Quantum Max Cut on a graph with 12 vertices and 17 edges

On 12 qubits, hᵢⱼ = (1 − SWAPᵢⱼ)/2 projects on a singlet. Bound the top eigenvalue λ of Σ hᵢⱼ over the 17 edges 1–2, 1–4, 2–3, 2–10, 3–4, 4–5, 5–6, 5–8, 6–7, 6–8, 7–8, 8–9, 9–10, 9–11, 9–12, 10–11, 11–12.

Bounds are rounded outwards (lower ones down, upper ones up). Percentages come from the printed bounds, and the share of λ that the matching achieves is rounded down.

Any state's score bounds λ from below. A maximum cut, {1,3,5,7,9,10,12} | {2,4,6,8,11}, misses 6–8, 9–10, 9–12, and scores 14/2 as a product state. Singlets on the matching 1–4, 2–3, 5–8, 6–7, 9–12, 10–11 leave 1/4 on the other edges, and score 6 + 11/4 = 8.75.

From above, a star of d edges has Σh ≤ (d+1)/2, so the positive parts of 2⟨h⟩ − 1 form a fractional matching. Its dual, yᵢ + yⱼ ≥ 1 with y = 1 on {2,4,6,8,9,11} (0 elsewhere), gives λ ≤ (17 + 6)/2 = 11.5.

Squares of Hermitian operators are nonnegative, and expand by h² = h and {hᵢⱼ, hᵢₖ} = (hᵢⱼ + hᵢₖ − hⱼₖ)/2. Images are under the 4 symmetries generated by (2 4)(5 10)(6 11)(7 12)(8 9) and (1 3).
  (2 − (h₁,₂ + h₂,₃ + h₂,₁₀))² = 4 − 2(h₁,₂ + h₂,₃ + h₂,₁₀) − 0.5(h₁,₃ + h₁,₁₀ + h₃,₁₀), weight 2, 2 images
  (3 − 2(h₅,₆ + h₆,₇ + h₆,₈))² = 9 − 4(h₅,₆ + h₆,₇ + h₆,₈) − 2(h₅,₇ + h₅,₈ + h₇,₈), weight 1, 2 images
  (2 − (h₅,₈ + h₇,₈ + h₈,₉))² = 4 − 2(h₅,₈ + h₇,₈ + h₈,₉) − 0.5(h₅,₇ + h₅,₉ + h₇,₉), weight 1, 2 images
The weighted sum is ≥ 0, with constant 2×2×4 + 2×9 + 2×4 = 42. Dropping non-edges, each coefficient of −h should reach 4:
  1–2, 1–4, 2–3, 3–4: 2×2 = 4
  2–10, 4–5: 2×2 = 4
  5–6, 10–11: 4
  5–8, 9–10: 2×2 = 4
  6–7, 11–12: 4
  6–8, 9–11: 4
  7–8, 9–12: 2×2 = 4
  8–9: 2×2 = 4
So λ ≤ 42/4 = 10.5.

Diagonalization certifies 10.02482 ≤ λ ≤ 10.02483. Measured from the lower end, the stars are 15% off and these squares 4.7%. At level k of a hierarchy, a semidefinite program finds the best sum of squares of degree-k polynomials in Paulis or swaps:
  Pauli level 1 (31 moments): λ ≤ 13.6395, 36% off
  swap level 1 (591 moments, 0.3 s): λ ≤ 10.1153, 0.90% off
  Pauli level 2 (591 moments, 0.5 s): λ ≤ 10.0421, 0.17% off
  swap level 1 plus products of two edges (1793 moments, 5 s): λ ≤ 10.02489, <0.001% off

Uncertified ⟨h⟩ at swap level 1 (in brackets, the top eigenstate), for one edge of each symmetry class: 0.71 (0.73) on 1–2, 0.51 (0.42) on 2–10, 0.72 (0.74) on 5–6, 0.65 (0.68) on 5–8, 0.74 (0.73) on 6–7, 0.05 (0.02) on 6–8, 0.70 (0.72) on 7–8, 0.54 (0.48) on 8–9. The relaxation puts 17.538 on the 55 pairs within {1,2,4…12}, where a total spin ≥ 1/2 allows (11 − 1)(11 + 3)/8 = 17.5. That constraint with its symmetry images gives 10.1128, closing 3% of the gap.

Total spin 6 scores 0. For each lower total spin S, the top eigenvalue, and its bound from swap level 1 with ⟨hS²⟩ = S(S+1)⟨h⟩ imposed:
  S = 5, irrep [11,1], dimension 12 − 1 = 11: x/2 ≈ 2.868, where x⁴ − 14x³ + 66x² − 114x + 42 = 0; bound 2.904
  S = 4, irrep [10,2], dimension 66 − 12 = 54: 5.257; bound 5.497
  S = 3, irrep [9,3], dimension 220 − 66 = 154: 7.176; bound 7.521
  S = 2, irrep [8,4], dimension 495 − 220 = 275: 8.550; bound 8.943
  S = 1, irrep [7,5], dimension 792 − 495 = 297: 9.510; bound 9.835
  S = 0, irrep [6,6], dimension 924 − 792 = 132: 10.025; bound 10.081
Only S = 0 has a bound reaching λ.

By the printed squares alone, the matching achieves 8.75/10.5 ≥ 83.3% of λ.